Three charged spinless bosons on a sphere around a monopole

Three charged spinless bosons move on a continuous sphere of radius R = 5 bohr, pierced evenly by four flux quanta (all Landau levels, no Zeeman term). In units of R and ħ²/mR², and with kinetic momenta π, H = Σ½πᵢ² + ΣV over three pairs, with V = 5/r along the chord r. E is the lowest level with L = 4.

Bounds are rounded outwards (lower ones down, upper ones up). Gaps come from the printed numbers.

Shells l = 2, 3, 4, 5, … have energies 1, 4, 8, 13, … This symmetry first occurs in the configuration (2)³, and has 1, 2, 3, 3, 1, 5, 2, … multiplets at kinetic energies 3, 6, 9, 10, 12, 13, 15, … So r ≤ 2 gives E ≥ 3 + 3 × 2.5 = 10.5.

In Legendre polynomials 1/r = ΣPₖ and r = 4/3 − (4/5)P₁ − (4/21)P₂ − (4/45)P₃ − (4/77)P₄ − … By exchange symmetry and angular momentum J, that state and the first of some other symmetries have these numbers of pairs.
pair | J | ⟨1/r⟩ = ⟨P₀⟩ + ⟨P₁⟩ + … | ⟨r⟩ | L = 4 | L = 3 | L = 2 | L = 6
(2)², symmetric | 0 | 1 − 2/3 + 2/7 − 1/14 + 1/126 = 5/9 | 20/11 | 0 | 0 | 7/5 | 0
(2)², symmetric | 2 | 1 − 1/3 − 3/49 + 2/49 + 1/441 = 286/441 | 2600/1617 | 11/7 | 15/7 | 4/7 | 0
(2)², symmetric | 4 | 1 + 4/9 + 4/49 + 1/196 + 1/15876 ≈ 1.531242 | 0.9617719 | 10/7 | 6/7 | 36/35 | 3
For L = 4, first order is 3 + 5 × (1.019112 + 2.187489), so E ≤ 19.034. Bazley's V ≥ Π(ΠV⁻¹Π)⁻¹Π, with Π projecting on this configuration, puts 1/⟨r⟩ for ⟨1/r⟩, giving 3 + 5 × (0.977308 + 1.485354) ≈ 15.313, but the untouched levels start at 6, so only that much is proved.

Projecting V + c on all products under a kinetic cut leaves the others above cut − 3c. For example 1/(V + 11.9) ≈ 0.0617 − 0.0127P₁ − 0.00842P₂ − 0.00603P₃ − … Against Rayleigh–Ritz there, relative to the Coulomb shift 12.3:
cut | multiplets | c | lower | upper | gap | time
10 | 6 | 0 | 10.000 | 15.491 | 45% | 10 ms
16 | 17 | 0.2 | 15.234 | 15.297 | 0.51% | 40 ms
24 | 42 | 2.9 | 15.246 | 15.279 | 0.27% | 60 ms
35 | 95 | 6.5 | 15.252 | 15.273 | 0.17% | 0.33 s
51 | 193 | 11.9 | 15.255 | 15.270 | 0.12% | 2.7 s
At the last cut c = 0 would give 15.250. Altogether 15.255 ≤ E ≤ 15.270. In the trial state's main configurations, the projected (and trial) state has weight 0.626 (0.617) in (2)³, 0.261 (0.264) in (2)²(3), 0.090 (0.095) in (2)(3)², 0.017 (0.018) in (2)²(4) and 0.003 (0.003) in (2)(3)(4), and its pairs average P₁ ≈ −0.228 (−0.230), P₂ ≈ −0.033 (−0.035) and P₃ ≈ −0.033 (−0.034).

The same method encloses those other symmetries' lowest levels.
symmetry | first in | first order | lowest level | against E
L = 3 | (2)³ | 3 + 5 × (1.389699 + 1.312493) ≈ 16.511 | [13.9795, 13.9863] | 1.2687 to 1.2905 below
L = 2 | (2)³ | 3 + 5 × (0.777778 + 0.370586 + 1.574992) ≈ 16.617 | [13.9303, 13.9403] | 1.3147 to 1.3397 below
L = 6 | (2)³ | 3 + 5 × (4.593726) ≈ 25.969 | [17.062, 17.083] | 1.792 to 1.828 above